A lower bound from overlapping impurity models for a benzenoid C₂₆H₁₆ hydrocarbon of six rings in the Hubbard model

The molecule is C₂₆H₁₆, with the SMILES c1ccc2c(c1)ccc1cc3cc4ccc5ccccc5c4cc3cc12. Its 26 carbons, numbered in that order, have one π orbital each, and the 31 bonds are 1–2–3–4–5–6, 7–8–…–26, 1–6, 4–26, 5–7, 9–26, 11–24, 13–22 and 16–21. The Hamiltonian is H = −t Σ hᵢⱼ + U Σ nᵢ↑nᵢ↓, where hᵢⱼ = Σσ (c†ᵢσ cⱼσ + h.c.) hops along a bond. Here t = 1 and U = 1.5, so energies are in units of t.

We bound E₀, the lowest energy of this finite lattice model with 26 π electrons, by writing H as small impurity models plus free electrons.

Bounds are rounded outwards (lower ones down, upper ones up, after a tiny safety margin that can shift even round values). Gaps and their percentages come from the printed numbers.

The Hückel levels are ±2.532, ±2.387, ±2.103, ±1.796, ±1.593, ±1.414 (twice), ±1.215, ±1.143, ±0.868, ±0.800, ±0.632 and ±0.361, so 26 free electrons close a shell below a gap of 0.722. The best determinant found gives −26.766 and a matrix-product state of bond dimension 320 gives E₀ ≤ −27.698. The difference, 0.932, serves as the correlation energy.

Let P be the spin-summed density matrix of free electrons at a temperature τ. For τ = 0.5, the best of seven tried for single atoms, the chemical potential is 0.00 and the occupations, each rounded from its full value, are 1.99, 1.98, 1.97, 1.95, 1.92, 1.89 (×2), 1.84, 1.82, 1.70, 1.66, 1.56, 1.35, 0.65, 0.44, 0.34, 0.30, 0.18, 0.16, 0.11 (×2), 0.08, 0.05, 0.03, 0.02 and 0.01. In P, atom i is tied to just one other orbital, its bath fᵢ ∝ Σ Pᵢⱼcⱼ over j ≠ i. Since 1.5n↑n↓ = 0.75(n − 1)² + 0.75(n − 1), we take from H, for each atom, the two-orbital piece 0.75(nᵢ − 1)² − vΣσ(c†ᵢσfᵢσ + h.c.), with fᵢ normalized. What remains has no interaction, and the lowest energies of all the parts add up to a lower bound, although the fᵢ overlap. A piece's lowest energy is 0.375 − √(0.140625 + 4v²). Below, fᵢ is row i of 100P, rounded and without its smallest entries, for the first of the equivalent atoms; v is tuned; and the slack is the piece's mean in the symmetry-averaged trial state less its bound.

atoms | fᵢ ∝ | v | energy ≥ | slack
1, 18 | 59c₆ + 57c₂ − 15c₄ − 7c₇ + 4c₉ + 3c₂₅ | 0.46 | −0.6185 | 0.037
2, 19 | 58c₃ + 57c₁ − 15c₅ − 6c₂₆ + 5c₈ | 0.47 | −0.6371 | 0.040
3, 20 | 58c₂ + 52c₄ − 17c₆ − 8c₂₅ − 5c₉ − 3c₇ | 0.47 | −0.6371 | 0.041
4, 21 | 52c₃ + 47c₅ + 45c₂₆ − 15c₁ − 13c₈ − 5c₂₄ − 3c₁₀ | 0.51 | −0.7118 | 0.047
5, 16 | 51c₆ + 50c₇ + 47c₄ − 15c₂ − 12c₉ − 5c₂₅ + 3c₁₁ | 0.58 | −0.8442 | 0.043
6, 17 | 59c₁ + 51c₅ − 17c₃ − 8c₈ − 3c₂₆ | 0.44 | −0.5816 | 0.046
7, 15 | 60c₈ + 50c₅ − 13c₂₆ − 8c₁₀ − 7c₁ + 4c₂₄ − 3c₃ | 0.4 | −0.5086 | 0.053
8, 14 | 60c₇ + 50c₉ − 13c₄ − 8c₆ − 6c₁₁ + 5c₂ − 4c₂₅ | 0.45 | −0.6001 | 0.048
9, 13 | 52c₁₀ + 50c₈ + 46c₂₆ − 12c₅ − 12c₂₄ − 7c₁₂ − 5c₃ + 4c₁ + 3c₂₂ | 0.6 | −0.8823 | 0.044
10, 12 | 52c₉ + 52c₁₁ − 15c₂₅ − 8c₇ − 7c₁₃ − 4c₂₃ − 3c₄ | 0.35 | −0.4192 | 0.077
11 | 52c₁₀ + 52c₁₂ + 45c₂₄ − 12c₂₂ − 12c₂₆ − 6c₈ − 6c₁₄ + 3c₅ + 3c₁₆ | 0.63 | −0.9397 | 0.040
22, 26 | 53c₂₃ + 46c₁₃ + 45c₂₁ − 13c₁₅ − 12c₁₁ − 7c₂₅ − 6c₁₉ + 3c₉ − 3c₁₇ | 0.51 | −0.7118 | 0.050
23, 25 | 53c₂₂ + 52c₂₄ − 15c₁₂ − 8c₂₀ − 7c₂₆ − 5c₁₆ − 4c₁₀ − 4c₁₄ + 3c₁₈ | 0.39 | −0.4905 | 0.068
24 | 52c₂₃ + 52c₂₅ + 45c₁₁ − 12c₉ − 12c₁₃ − 5c₄ − 5c₂₁ + 4c₇ + 4c₁₅ | 0.6 | −0.8823 | 0.041

The 26 pieces add up to at least −17.1076. H's one-body matrix less theirs has eigenvalues e = ±1.3653, ±1.2141, ±0.9330, ±0.6791, ±0.5460, ±0.4178, ±0.3991, ±0.2130, ±0.1994, ±0.0740, ±0.0497, ±0.0023 and ±0.0004, and the remainder is Σ e(n − 1) over those orbitals. With 26 electrons Σ e(n − 1) is at least −12.187, so E₀ ≥ −12.187 − 17.1076 = −29.2946. The 26 pieces' slacks add up to 1.269, which is 79% of the 1.5966 between this and the upper bound. The pieces take so much hopping that the gap at the Fermi level shrinks from 0.722 to almost nothing in the remainder.

With P unrounded, τ sets how far the baths reach. A piece can also be a bond with its baths (orthogonalized to it and each other), any one-body terms and tuned shares of U. Each bound is found and verified in about 0.2 s for atoms and 1.4 s for bonds, and gaps are shares of the correlation energy.

τ | neighbours' share of Σ Pᵢⱼ², i ≠ j | E₀ ≥ from 26 atoms | gap | E₀ ≥ from 31 bonds | gap
0.1 | 85% | −29.928 | 239% | −28.470 | 83%
0.2 | 87% | −29.583 | 202% | −28.395 | 75%
0.3 | 90% | −29.313 | 173% | −28.358 | 71%
0.5 | 95% | −29.228 | 164% | −28.339 | 69%
0.7 | 97% | −29.467 | 190% | −28.388 | 74%
1 | 99% | −29.902 | 236% | −28.517 | 88%
2 | 99.9% | −30.456 | 296% | −28.714 | 109%

Without baths, the bounds and gaps are −36.517 (946%) for atoms, −34.195 (697%) for bonds, −31.460 (404%) for triples and −29.526 (196%) for connected sets of four. At best, −28.339 ≤ E₀ ≤ −27.698. At other U, the best of those temperatures give:

U | best determinant | E₀ ≤ | τ | E₀ ≥ from atoms | gap | τ | E₀ ≥ from bonds | gap
0.5 | −33.266 | −33.369 | 0.2 | −33.645 | 268% | 0.1 | −33.453 | 82%
1 | −30.016 | −30.429 | 0.3 | −31.274 | 205% | 0.1 | −30.761 | 80%
2 | −23.518 | −25.179 | 0.5 | −27.361 | 131% | 0.7 | −26.062 | 53%
4 | −14.254 | −17.286 | 1 | −21.409 | 136% | 1 | −18.826 | 51%
8 | −7.577 | −9.707 | 2 | −13.953 | 199% | 2 | −11.128 | 67%